Weighted clusters for the spin-1/2 XXZ model on the bilayer square lattice, J = (1, 0.2), Δ = 2

Spins 1/2 sit on the infinite bilayer square lattice. Its 2D cell has two sites (A1, A2), and A1(1,0) is A1 shifted by (1,0) cells. Each cell's five bonds form two symmetry classes:
class 1, J₁ = 1: A1–A1(1,0), A1–A1(0,1), A2–A2(1,0), A2–A2(0,1) (in a layer, making separate nets)
class 2, J₂ = 0.2: A1–A2 (rungs, making dimers)
H = Σ J (SˣᵢSˣⱼ + SʸᵢSʸⱼ + Δ SᶻᵢSᶻⱼ) counts each bond once, with Δ = 2 and ħ = 1. Bound the ground-state energy per site, e.

Bounds are rounded outwards (lower ones down, upper ones up). Unless stated otherwise, gaps and percentages come from the printed numbers.

Let t₁, t₂ be the means of ⟨SˣSˣ + SʸSʸ⟩ over each class and z₁, z₂ those of ⟨SᶻSᶻ⟩ over each class. Then e = 2t₁ + 0.1 t₂ + 4z₁ + 0.2 z₂. One bond splits by its total Sᶻ, with levels −1, 0, 0.5 in class 1; −0.2, 0, 0.1 in class 2. Term by term, e ≥ −2 × 1 − (1/2) × 0.2 = −2.1000.

Any state bounds e from above. These repeat a unit along the given cell vectors, perhaps with commuting or disjoint gates on top, so that interval arithmetic can evaluate them on the infinite lattice.
optimized unit | repeated by | e ≤
four unentangled spins | (1,1) (1,−1) | −1.05 + 10⁻⁶
four spins with 10 commuting gates exp(−iθSᶻSᶻ), one a bond, in local axes | (1,1) (1,−1) | −1.1252
two 12-site clusters | (4,0) (1,3) | −1.1052
two 12-site clusters joined by six 4-site gates | (4,0) (1,3) | −1.1244

For Anderson's cluster bound, spread one cell's total couplings, 4 for t₁, 0.2 for t₂, 8 for z₁ and 0.4 for z₂, over the matching terms in a cluster, to make an operator W. Averaged over its symmetry copies, ⟨W⟩ = 2e in the ground state, so e ≥ λ/2 for its lowest eigenvalue λ. The weights can be tuned, and other terms added with weights that cancel over equivalent places, since neither changes that average. These are six of 43 clusters tried with tuned weights, each the best trade-off of bound and simplicity in its size range, except III, picked as a weaker contrast:
I, A1 with four of its five neighbours: A1, A1(−1,0), A1(0,1), A1(0,−1), A2
II, A1 with its five neighbours: A1, A2, A1(1,0), A1(−1,0), A1(0,1), A1(0,−1)
III, a class-1 square with four of its twelve neighbours: A1, A1(1,0), A1(1,1), A1(0,1), A2, A2(1,0), A2(0,1), A2(1,1)
IV, A1 with its five neighbours and three further sites: A1, A1(−1,0), A1(1,0), A1(0,1), A1(0,−1), A2, A2(−1,0), A1(−1,1), A1(−1,−1)
V, a class-1 bond with its eight neighbours and two further sites: A1, A1(1,0), A2, A2(1,0), A1(−1,0), A1(2,0), A2(−1,0), A2(2,0), A1(0,1), A1(0,−1), A1(1,1), A1(1,−1)
VI, a class-1 bond with its eight neighbours and four further sites: A1, A1(1,0), A2, A2(1,0), A1(−1,0), A1(2,0), A2(−1,0), A2(2,0), A1(−2,0), A1(3,0), A1(0,1), A1(0,−1), A1(1,1), A1(1,−1)

The table has certified lower bounds on e, with the number of free weights in brackets. The gap is from a row's best bound to the best trial state's energy, relative to that energy's magnitude, 1.1252.
cluster | sites | bonds by class | equal weights | tuned weights | added pair terms | added four-site terms | gap | seconds
I | 5 | 3+1 | −1.2547 | −1.2547 (2) | −1.2547 (4) | −1.2547 (7) | 12% | 0.1
II | 6 | 4+1 | −1.1945 | none free | none free | none free | 6.2% | 0.1
III | 8 | 8+4 | −1.3710 | none free | none free | none free | 22% | 0.4
IV | 9 | 9+2 | −1.2756 | −1.1590 (12) | −1.1403 (32) | not run | 1.3% | 1
V | 12 | 12+4 | −1.2550 | −1.1431 (12) | −1.1375 (32) | not run | 1.1% | 10
VI | 14 | 14+4 | −1.2801 | −1.1415 (14) | −1.1333 (46) | not run | 0.72% | 53
On VI, tuned weights close 89% of the gap from −1.2801 and added pair terms 5.3%. The 6 sites of II beat the 8 of III by 0.1765.

Number the sites of V from 1 to 12. Each row's terms share its weight evenly.
for | terms | equal weight | mean in a ground state of that W | tuned weight
t₁ | 1–2 | 1/3 | −0.099 | 0.612
t₁ | 1–5, 2–6 | 2/3 | −0.202 | 1.289
t₁ | 1–9, 1–10, 2–11, 2–12 | 4/3 | −0.120 | 1.586
t₁ | 3–4 | 1/3 | −0.138 | 0.036
t₁ | 3–7, 4–8 | 2/3 | −0.384 | −0.001
t₁ | 9–11, 10–12 | 2/3 | −0.276 | 0.478
t₂ | 1–3, 2–4 | 0.1 | −0.016 | 0.195
t₂ | 5–7, 6–8 | 0.1 | −0.036 | 0.005
z₁ | 1–2 | 2/3 | −0.188 | 3.817
z₁ | 1–5, 2–6 | 4/3 | −0.226 | 0.554
z₁ | 1–9, 1–10, 2–11, 2–12 | 8/3 | −0.187 | 5.781
z₁ | 3–4 | 2/3 | −0.140 | −0.156
z₁ | 3–7, 4–8 | 4/3 | −0.237 | 0.051
z₁ | 9–11, 10–12 | 4/3 | −0.235 | −2.047
z₂ | 1–3, 2–4 | 0.2 | −0.099 | 0.43
z₂ | 5–7, 6–8 | 0.2 | −0.115 | −0.03
Equal weights let t₁ be −0.384 on 3–7 but −0.099 on the equivalent 1–2. Tuning gives these two terms the weights −0.00050 and 0.61, and both means become −0.105 in a mixture of the tuned W's lowest states. For total Sᶻ = 0, 1, 2, 3, 4, W's lowest levels are −2.2863, −2.2829, −2.2652, −2.2571, −2.2490, and no other sector goes below the least of them. With these rounded weights, interval Cholesky factorization proves W ≥ −2.2864, so e ≥ −1.1432. The table's −1.1431 comes from a separate certificate, with the weights tuned to seven decimals.

That optimum still tells apart operators that the lattice makes equivalent. Added terms equalize the sets (a) and (b) in turn, each the best of up to four tried, using three of the 20 further free weights.
set | added terms | mean just before its turn | weight
(a) | Sᶻ₁Sᶻ₈, Sᶻ₂Sᶻ₇ | −0.192 | 0.703
(a) | Sᶻ₄Sᶻ₅, Sᶻ₃Sᶻ₆ | −0.218 | −0.703
(b) | Sᶻ₁Sᶻ₆, Sᶻ₂Sᶻ₅ | 0.214 | −0.413
(b) | Sᶻ₃Sᶻ₈, Sᶻ₄Sᶻ₇ | 0.229 | 0.129
(b) | Sᶻ₉Sᶻ₁₀, Sᶻ₁₁Sᶻ₁₂ | 0.216 | 0.284
The 16 earlier weights are now 0.663, 1.119, 1.92, −0.002, −0.001, 0.301, 0.18, 0.02, 3.638, 1.279, 4.355, −0.007, −0.006, −1.259, 0.916, −0.516. With this rounding, W ≥ −2.2792, so e ≥ −1.1396, a gain of 0.0036. With unrounded weights, the two steps bring 80% and 20% of the gain. The table's −1.1375 comes from a separate certificate, with all 32 free weights tuned to seven decimals.

The best lower bound is the table's entry for VI with added pair terms, whose certificate isn't printed. So −1.1333 ≤ e ≤ −1.1252, which is 0.0752 to 0.0833 below the unentangled state's −1.05. Quantum Monte Carlo on 968 sites at temperature 1/40 gives an uncertified −1.1287 ± 0.0002, 57% of the way from the lower bound to the upper.
uncertified mean | optimum of cluster VI | best trial state | difference × coefficient in e
t₁ | −0.0874 | −0.0714 | 0.0320
t₂ | −0.0155 | −0.0114 | 0.0004
z₁ | −0.2282 | −0.2339 | −0.0228
z₂ | −0.2201 | −0.2289 | −0.0018
The last column adds up to 0.0078, which differs from cluster VI's gap of 0.0081 owing to rounding.

Retuning cluster V, without added terms, at other values of Δ gives these bounds, beside its uncertified means:
Δ | e ≥ | t₁ | t₂ | z₁ | z₂
0.5 | −0.6640 | −0.29 | −0.18 | −0.07 | −0.02
1 | −0.7612 | −0.25 | −0.12 | −0.12 | −0.06
1.5 | −0.9252 | −0.16 | −0.05 | −0.19 | −0.15
2.5 | −1.3831 | −0.08 | −0.02 | −0.23 | −0.23
3 | −1.6321 | −0.06 | −0.01 | −0.24 | −0.23
4 | −2.1415 | −0.04 | −0.01 | −0.24 | −0.24
Used as a trial state at another Δ, the original ground state has energy e + (2z₁ + 0.1 z₂)(Δ − 2), which can't be below that row's bound. Since e ≤ −1.1252, Δ = 3 gives 2z₁ + 0.1 z₂ ≥ (−1.6321 + 1.1252)/1 ≥ −0.507 and Δ = 1.5 gives 2z₁ + 0.1 z₂ ≤ (−0.9252 + 1.1252)/(−0.5) ≤ −0.400.